Which solvable potential comes closest to a Klapisch-type model potential?

In the continuum in three dimensions, H = −½∇² + V(r) in atomic units, with V(r) = −(1 + 4e^(−4r) + 10r e^(−2r))/r. With n radial nodes, bound the levels (n = 1, ℓ = 0), (n = 0, ℓ = 2), (n = 1, ℓ = 1) and (n = 2, ℓ = 0) by pointwise comparison with solvable potentials. Errors, in brackets, are relative to the binding energy.

Bounds are rounded outwards (lower ones down, upper ones up). Errors and the gap come from the printed numbers.

Let U be V plus the centrifugal term. If U − W ≥ c everywhere, min–max puts each level above c plus W's level, and U − W ≤ c puts it below. Each c is proved in interval arithmetic, for rounded parameters. Only some of the forms tried are listed. On each side the last is the best, leaving aside any that barely improves on a simpler one. Errors are measured from the middle of the node count's interval.

For n = 1, ℓ = 0, U = −(1 + 4e^(−4r) + 10r e^(−2r))/r, and a validated node count gives −0.7332 < E < −0.7331.
- The Eckart form, W = ½[s(s − 1)α²/sinh²(αr) − bα coth(αr)], has the level ½[−b²/(2n + 2s)² − α²(n + s)²] if b > 2α(n + s)². With α = 0.72, s = 0.99 and b = 9.61: W = −0.00256608/sinh²(0.72r) − 3.4596 coth(0.72r) and U − W ≥ 3.1853, tightest at r ≈ 0.96 and 2.3. Adding ½[−(9.61/3.98)² − 1.4328²] ≈ −3.9415 gives E ≥ −0.757 (3.3%).
- The Coulomb form, W = ½[s(s − 1)/r² − b/r], has the level ½[−b²/(2n + 2s)²]. With s = 1 and b = 8.2: W = −4.1/r and U − W ≤ 1.6738, tightest at r ≈ 0.98. Adding ½[−(8.2/4)²] ≈ −2.1013 gives E ≤ −0.427 (42%).
- Eckart, with α = 0.58, s = 1 and b = 9.16: W = −2.6564 coth(0.58r) and U − W ≤ 2.6576, tightest at r ≈ 0.86 and ∞. Adding ½[−(9.16/4)² − 1.16²] ≈ −3.2949 gives E ≤ −0.637 (13%).
- From above, the search found no gain from moving s away from 1 in the Coulomb form.
The gap is 16%. This is how far the two best curves lie from U:
r | 0.19 | 0.92 | 1.4 | 2.2 | 3.3
probability inside r | 2% | 15% | 48% | 85% | 98%
Eckart, below | 0.451 | 0.0002 | 0.006 | 0.001 | 0.018
Eckart, above | 0.402 | 0.0004 | 0.030 | 0.130 | 0.200

For n = 0, ℓ = 2, U = −(1 + 4e^(−4r) + 10r e^(−2r))/r + 3/r², and a validated node count gives −0.056450 < E < −0.056449.
- Kratzer, with s = 2.09 and b = 1.1: W = 1.13905/r² − 0.55/r and U − W ≥ −0.02721, tightest at r ≈ 8.3. Adding ½[−(1.1/4.18)²] ≈ −0.03463 gives E ≥ −0.0619 (9.7%).
- The Pöschl–Teller form, W = ½[α²s(s − 1)/sinh²(αr) − α²b(b + 1) sech²(αr)], has the level ½[−α²(b − s − 2n)²] if b > s + 2n. With α = 0.099, s = 1.72 and b = 3.64: W = 0.0060687792/sinh²(0.099r) − 0.0827674848 sech²(0.099r) and U − W ≥ −0.03956, tightest at r ≈ 6.5 and 13. Adding ½[−(0.099·1.92)²] ≈ −0.01807 gives E ≥ −0.0577 (2.2%).
- The oscillator form, W = ½[s(s − 1)/r² + b²r²], has the level ½[b(4n + 2s + 1)]. With s = 3 and b = 0.0229: W = 3/r² + 0.000262205r² and U − W ≤ −0.12096, tightest at r ≈ 12. Adding ½[0.0229·7] ≈ 0.08015 gives E ≤ −0.0408 (28%).
- Pöschl–Teller, with α = 0.078, s = 3 and b = 6.88: W = 0.018252/sinh²(0.078r) − 0.1649202048 sech²(0.078r) and U − W ≤ 0.00009, tightest at r ≈ 10 and ∞. Adding ½[−(0.078·3.88)²] ≈ −0.04580 gives E ≤ −0.0457 (19%).
- Coulomb, with s = 3 and b = 2: W = 3/r² − 1/r and U − W ≤ 0, tightest at r = ∞. Adding ½[−(2/6)²] ≈ −0.055556 gives E ≤ −0.05555 (1.6%).

For n = 1, ℓ = 1, U = −(1 + 4e^(−4r) + 10r e^(−2r))/r + 1/r², and a validated node count gives −0.09776 < E < −0.09775.
- Pöschl–Teller, with α = 0.68, s = 0.97 and b = 3.06: W = −0.00672792/sinh²(0.68r) − 2.87233632 sech²(0.68r) and U − W ≥ −0.14915, tightest at r ≈ 0.48 and 4.6. Adding ½[−(0.68·0.09)²] ≈ −0.00187 gives E ≥ −0.1511 (55%).
- Eckart, with α = 0.37, s = 1.66 and b = 5.87: W = 0.07499382/sinh²(0.37r) − 1.08595 coth(0.37r) and U − W ≥ 0.96906, tightest at r ≈ 0.60 and 5.8. Adding ½[−(5.87/5.32)² − 0.9842²] ≈ −1.09305 gives E ≥ −0.1240 (27%).
- Coulomb, with s = 2 and b = 2: W = 1/r² − 1/r and U − W ≤ 0, tightest at r = ∞. Adding ½[−(2/6)²] ≈ −0.05556 gives E ≤ −0.0555 (43%).

For n = 2, ℓ = 0, U = −(1 + 4e^(−4r) + 10r e^(−2r))/r, and a validated node count gives −0.1285 < E < −0.1284.
- Eckart, with α = 0.47, s = 0.94 and b = 8.82: W = −0.00622938/sinh²(0.47r) − 2.0727 coth(0.47r) and U − W ≥ 1.9099, tightest at r ≈ 4.8. Adding ½[−(8.82/5.88)² − 1.3818²] ≈ −2.0797 gives E ≥ −0.170 (32%).
- Coulomb, with s = 1 and b = 2: W = −1/r and U − W ≤ 0, tightest at r = ∞. Adding ½[−(2/6)²] ≈ −0.0556 gives E ≤ −0.055 (57%).

By these comparisons, the step from (n = 2, ℓ = 0) up to (n = 1, ℓ = 1) is between −0.07 and 0.12, which leaves their order open.